Density-matrix bounds for HSBr as the orbital space grows

The model geometry is Cs, with these bond lengths in Å: S–Br 2.21; S–H 1.35. Angle: H–S–Br 95°. H(M) is the Coulomb Hamiltonian of 10 electrons in the 5 highest filled orbitals of restricted Hartree–Fock/def2-SVP and the first M − 5 of their MP2 natural virtual orbitals, with 21 inner orbitals (16 a′, 5 a″) kept full. This finite model is defined by its integrals in double precision, and its lower bounds say nothing about the continuum.

Orbitals (Cs labels; main atomic weights; outer means beyond the valence shells):
1 (a′): σ(S–H); S 3p 50%, H 1s 24%
2 (a′): σ(S–Br); Br 4p 46%, S 3p 45%
3 (a″): π(S–Br); Br 4p 59%, S 3p 41%
4 (a′): on Br; Br 4p 87%
5 (a″): π*(S–Br); S 3p 59%, Br 4p 41%
6 (a′): σ*(S–Br); S 3p 46%, Br 4p 38%, non-valence 10%
7 (a′): σ*(S–H); H 1s 33%, S 3p 29%, non-valence 32%
8 (a″), 9 (a′), 10 (a″), 11 (a′): outer Br d

E(M) is its lowest singlet eigenvalue, in millihartree (mEh) from the Hartree–Fock determinant Φ, at −2970.0753 hartree. How tight are the lower bounds at M = 6, 7, 8, 9 and 11, and does a bound for one space hold in the next?

Energy bounds are rounded outwards (lower ones down, upper ones up), and the tabulated MP2, CCSD and CCSD(T) energies towards E. The gaps and percentages that follow come from the printed numbers, and are rounded up where marked ≤.

⟨H⟩ is linear in the one- and two-electron density matrices (the moments), so its minimum under conditions that every state obeys is a lower bound, here certified in interval arithmetic. The minimizing moments are called the optimum. With annihilators a, occupations n = a†a and their total N, ⟨B†B⟩ ≥ 0 for any linear combination B of monomials aa (D), a†a† (Q) or a†a (G). For aaa (T1) or a†aa (T2), the three-electron terms cancel in ⟨B†B + BB†⟩ ≥ 0. The moments are spin-invariant, and obey the sum rules ⟨X(N − 10)⟩ = ⟨XS_z⟩ = 0 for X = 1 or a†a.

The MP2 occupations of orbitals 6 to 11 are 0.030, 0.018, 0.014, 0.013, 0.012, 0.012. Full CI gives the trial states Ψ, which are numerically exact.
M | determinants | totally symmetric singlet functions | distinct moments | E ≤
6 | C(6,5)² = 36 | 13 | 204 | −15.5673
7 | C(7,5)² = 441 | 106 | 365 | −28.4138
8 | C(8,5)² = 3,136 | 606 | 583 | −40.8253
9 | C(9,5)² = 15,876 | 2,688 | 918 | −55.53
11 | C(11,5)² = 213,444 | 30,632 | 1,969 | −89.76

Lower bounds, each with its gap over the correlation energy −E(M) and its seconds (– was not run):
M | DQ | DQG | DQG+T1 | DQG+T1+T2
6 | −15.5674 (≤ 0.00065%, 0.03) | −15.5674 (≤ 0.00065%, 0.06) | −15.5674 (≤ 0.00065%, 0.1) | −15.5674 (≤ 0.00065%, 0.5)
7 | −47.80 (68%, 0.09) | −29.496 (3.8%, 0.2) | −29.182 (2.7%, 0.4) | −28.4240 (0.036%, 2.0)
8 | −145.8 (257%, 0.1) | −48.21 (18%, 0.3) | −44.20 (8.3%, 0.7) | −40.9411 (0.28%, 5.7)
9 | −335 (503%, 0.3) | −70.61 (27%, 0.8) | −61.36 (10%, 1.6) | –
11 | −957 (966%, 3.1) | −116.7 (30%, 4.5) | −102.04 (14%, 9.5) | –
At M = 6 there are only two holes, for which Q is exact.

At M = 7 (moments are uncertified), the DQG optimum violates T2, for example on orbitals 1 [σ(S–H)], 2 [σ(S–Br)], 6 [σ*(S–Br)] and 7 [σ*(S–H)]. Take B₁ = a†₆↓a₇↑a₂↑, B₂ = a†₆↓a₇↑a₁↑ and B₃ = a†₇↓a₇↑a₁↑ (braces are anticommutators).
rounded mean of | Ψ | DQG
{B₁†, B₁} = n₂↑(1−n₆↓)n₇↑ + (1−n₂↑)n₆↓(1−n₇↑) = n₆↓ − n₂↑n₆↓ + n₂↑n₇↑ − n₆↓n₇↑ | 0.02211 | 0.01815
{B₂†, B₂} = n₁↑(1−n₆↓)n₇↑ + (1−n₁↑)n₆↓(1−n₇↑) | 0.00558 | 0.00332
{B₃†, B₃} = n₁↑n₇↑(1−n₇↓) + (1−n₁↑)(1−n₇↑)n₇↓ | 0.00106 | 0.00057
{B₁†, B₂} = [(1−n₆↓)n₇↑ − n₆↓(1−n₇↑)]a†₂↑a₁↑ = −(n₆↓ − n₇↑)a†₂↑a₁↑ | −0.00634 | −0.00546
{B₁†, B₃} = −[n₇↑ + (1−n₇↑)]a†₂↑a†₇↓a₆↓a₁↑ = −a†₂↑a†₇↓a₆↓a₁↑ | −0.00109 | −0.00185
{B₂†, B₃} = −[n₁↑n₇↑ − (1−n₁↑)(1−n₇↑)]a†₇↓a₆↓ = (1 − n₁↑ − n₇↑)a†₇↓a₆↓ | −0.00048 | −0.00086
For B = B₁ + 2B₂ + 3B₃, the last column gives ⟨B†B + BB†⟩ = 0.01815 + 4×0.00332 + 9×0.00057 − 4×0.00546 − 6×0.00185 − 12×0.00086 = −0.00670, against 0.01631 in Ψ. Alone, this 3×3 block gives E ≥ −29.468, closing 2.6% of the gap.

At M = 8, the DQG optimum violates T1, for example on orbitals 2 [σ(S–Br)], 3 [π(S–Br)], 5 [π*(S–Br)], 6 [σ*(S–Br)] and 8 [outer Br d]. Take B₁ = a₅↑a₃↑a₂↓ and B₂ = a₈↑a₆↓a₃↑.
rounded mean of | Ψ | DQG
{B₁†, B₁} = n₂↓n₃↑n₅↑ + (1−n₂↓)(1−n₃↑)(1−n₅↑) = 1 − n₂↓ − n₃↑ − n₅↑ + n₂↓n₃↑ + n₂↓n₅↑ + n₃↑n₅↑ | 0.9772 | 0.9779
{B₂†, B₂} = n₃↑n₆↓n₈↑ + (1−n₃↑)(1−n₆↓)(1−n₈↑) | 0.0021 | 0.0007
{B₁†, B₂} = −[n₃↑ + (1−n₃↑)]a†₂↓a†₅↑a₈↑a₆↓ = −a†₂↓a†₅↑a₈↑a₆↓ | 0.0319 | 0.0400
In the last column the cross term's size exceeds the Cauchy–Schwarz limit √(0.9779×0.0007) = 0.0262. For B = B₁ − 17B₂, ⟨B†B + BB†⟩ = 0.9779 + 289×0.0007 − 34×0.0400 = −0.1798, against 0.4995 in Ψ. Alone, this 2×2 block gives E ≥ −48.16, closing 0.7% of the gap.

At M = 8, the DQG optimum violates T2, for example on orbitals 2 [σ(S–Br)], 5 [π*(S–Br)], 6 [σ*(S–Br)] and 8 [outer Br d]. Take B₁ = a†₈↓a₈↑a₂↓ and B₂ = a†₆↑a₈↑a₅↑.
rounded mean of | Ψ | DQG
{B₁†, B₁} = n₂↓n₈↑(1−n₈↓) + (1−n₂↓)(1−n₈↑)n₈↓ = n₈↓ + n₂↓n₈↑ − n₂↓n₈↓ − n₈↑n₈↓ | 0.0037 | 0.0023
{B₂†, B₂} = n₅↑(1−n₆↑)n₈↑ + (1−n₅↑)n₆↑(1−n₈↑) | 0.0028 | 0.0014
{B₁†, B₂} = −[n₈↑ + (1−n₈↑)]a†₂↓a†₆↑a₈↓a₅↑ = −a†₂↓a†₆↑a₈↓a₅↑ | −0.0019 | −0.0029
In the last column the cross term's size exceeds the Cauchy–Schwarz limit √(0.0023×0.0014) = 0.0018. For B = B₁ + B₂, ⟨B†B + BB†⟩ = 0.0023 + 0.0014 − 2×0.0029 = −0.0021, against 0.0027 in Ψ. Alone, this 2×2 block gives E ≥ −48.16, closing 0.7% of the gap.

At M = 9, the DQG optimum violates T1, for example on orbitals 2 [σ(S–Br)], 6 [σ*(S–Br)] and 9 [outer Br d]. For B = a₉↑a₆↑a₂↑, {B†, B} = n₂↑n₆↑n₉↑ + (1−n₂↑)(1−n₆↑)(1−n₉↑) = 1 − n₂↑ − n₆↑ − n₉↑ + n₂↑n₆↑ + n₂↑n₉↑ + n₆↑n₉↑ has the mean 0.0020 in Ψ, but −0.0012 in that optimum. Alone, this inequality gives E ≥ −70.56, closing 0.3% of the gap.

The best bounds enclose the fall in E at each step. The last two columns name the first trial state that lies below the smaller space's lower bound.
step | at least | at most | undercuts DQG | undercuts DQ
6 → 7 | −15.5674 − (−28.4138) = 12.8464 | −15.5673 − (−28.4240) = 12.8567 | M = 7 | M = 7
7 → 8 | −28.4240 − (−40.8253) = 12.4013 | −28.4138 − (−40.9411) = 12.5273 | M = 8 | M = 9
8 → 9 | −40.9411 − (−55.53) = 14.5889 | −40.8253 − (−61.36) = 20.5347 | M = 9 | none here
9 → 11 | −61.36 − (−89.76) = 28.4 | −55.53 − (−102.04) = 46.51 | M = 11 | none here
So a bound does not carry over: the best one for M = 6, 7, 8 or 9 is provably false in the next space.

Floating-point approximations, and the side of E(M) on which the bounds put them:
M | MP2 | CCSD | CCSD(T)
6 | −9.8 above | −15.5673 undecided | −15.5673 undecided
7 | −18.7 above | −28.330 above | −28.385 above
8 | −30.3 above | −40.57 above | −40.759 above
9 | −44.1 above | −55.13 above | −55.44 above
11 | −74.8 above | −89.18 above | −89.57 above
With all 29 virtual orbitals, MP2 gives −172.7.